Free energy of a four-colour vertex model on the square lattice

Each edge of the infinite square lattice has one of the colours a, b, c, d. Counting the distinct colours on its four edges, a vertex has Boltzmann weight 1 with one colour or two colours; 2 with four colours; and is otherwise forbidden. Bound κ = lim Z^(1/N), where Z sums these weights on a rectangle of N vertices, with the outgoing edges free. The free energy per vertex is −kT ln κ.

Bounds are rounded outwards (lower ones down, upper ones up), and the gaps between them come from the printed numbers.

Let λₙ and μₙ be the growth factors of Z per row on an open strip and on a cylinder, with rows of n vertices. Building Z column by column instead uses a matrix S that is symmetric, because the weights are mirror symmetric. Rayleigh's principle for S, with half of a strip as trial vector, gives κ^(n−m) ≥ λₙ/λₘ for even m < n, and tr Sⁿ gives κⁿ ≤ μₙ for even n (Calkin–Wilf).

Each growth factor is the top eigenvalue of a transfer matrix T, in which a row stands for the n edges that lead to the next. Rows equivalent under spatial symmetry or any permutation of the states form one class. Entry (i, j) sums the weights of all rows of class j that can follow one of class i. Rows that are forbidden, or that nothing can follow, are left out.

With no vertices a row is one free edge, so λ₀ = 4.
Strip of 1, on a alone: λ₁ = 34.
Strip of 2, on aa, ab: T = [76 216; 72 216], so λ₂ = 146 + 2√5113 ≈ 289.01.
Cylinder of 2, joined both ways round, on aa, ab: T = [46 30; 10 62], so μ₂ = 54 + 2√91 ≈ 73.079.
Strip of 3, on aaa, aab, aba, abc: T = [172 960 468 912; 160 944 456 912; 156 912 460 912; 152 912 456 920] maps (2, 2, 2, 2) to (5024, 4944, 4880, 4880), so 4880/2 ≤ λ₃ ≤ 5024/2. Numerically, λ₃ ≈ 2456.7.
Cylinder of 3, on aaa, aab, abc: T = [46 378 216; 42 354 220; 36 330 242] maps (2, 2, 2) to (1280, 1232, 1216), so 1216/2 ≤ μ₃ ≤ 1280/2. Numerically, μ₃ ≈ 614.60.
Cylinder of 4, on aaaa, aaab, aabb, aabc, abab, abac, abcd: T = [202 744 864 1704 294 1080 600; 62 1132 416 2064 230 956 436; 144 832 796 1640 256 1008 604; 71 1032 410 2084 241 936 442; 98 920 512 1928 302 888 504; 90 956 504 1872 222 1016 492; 100 872 604 1768 252 984 572] maps (2, 2, 2, 2, 2, 2, 2) to (10976, 10592, 10560, 10432, 10304, 10304, 10304), so 10304/2 ≤ μ₄ ≤ 10976/2. Numerically, μ₄ ≈ 5221.0.

Each eigenvalue lies between a Rayleigh quotient and the largest ratio (Tv)ᵢ/vᵢ of a positive vector (Collatz–Wielandt), and what follows uses those enclosures unrounded, or the exact values. The table takes the best m, and gives the least gap so far in ln κ over the estimated entropy, Δ ≈ 1.90 per vertex. The time at n = 5 includes finding μ₅.
n | m | κ ≥ | κ ≤ | gap/Δ | time
1 | 0 | 8.5000 | – | – | <0.01 s
2 | 0 | 8.5001 | 8.5487 | 0.30% | <0.01 s
3 | 2 | 8.5003 | – | 0.30% | <0.01 s
4 | 2 | 8.500311 | 8.500398 | 0.00054% | 0.01 s
5 | 4 | 8.500311 | – | 0.00054% | 0.04 s
6 | 4 | 8.50031197 | 8.50031219 | 1.4×10⁻⁶% | 0.2 s
7 | 6 | 8.50031197 | – | 1.4×10⁻⁶% | 0.2 s
8 | 6 | 8.50031197148 | 8.50031197214 | 4.1×10⁻⁹% | 3 s

Altogether 2.140102865349 ≤ ln κ ≤ 2.140102865428. With all weights raised to the powers 1 ∓ 0.00002, μ₈ gives κ ≤ 8.50027042275 and κ ≤ 8.50035352211. As ln κ is convex in that power, chords to κ ≥ 8.50031197148 bound its slope, the mean log weight per vertex: 0.2443959 ≤ ⟨ln w⟩ ≤ 0.2444060. So the entropy has 1.895696 ≤ ln κ − ⟨ln w⟩ ≤ 1.895707.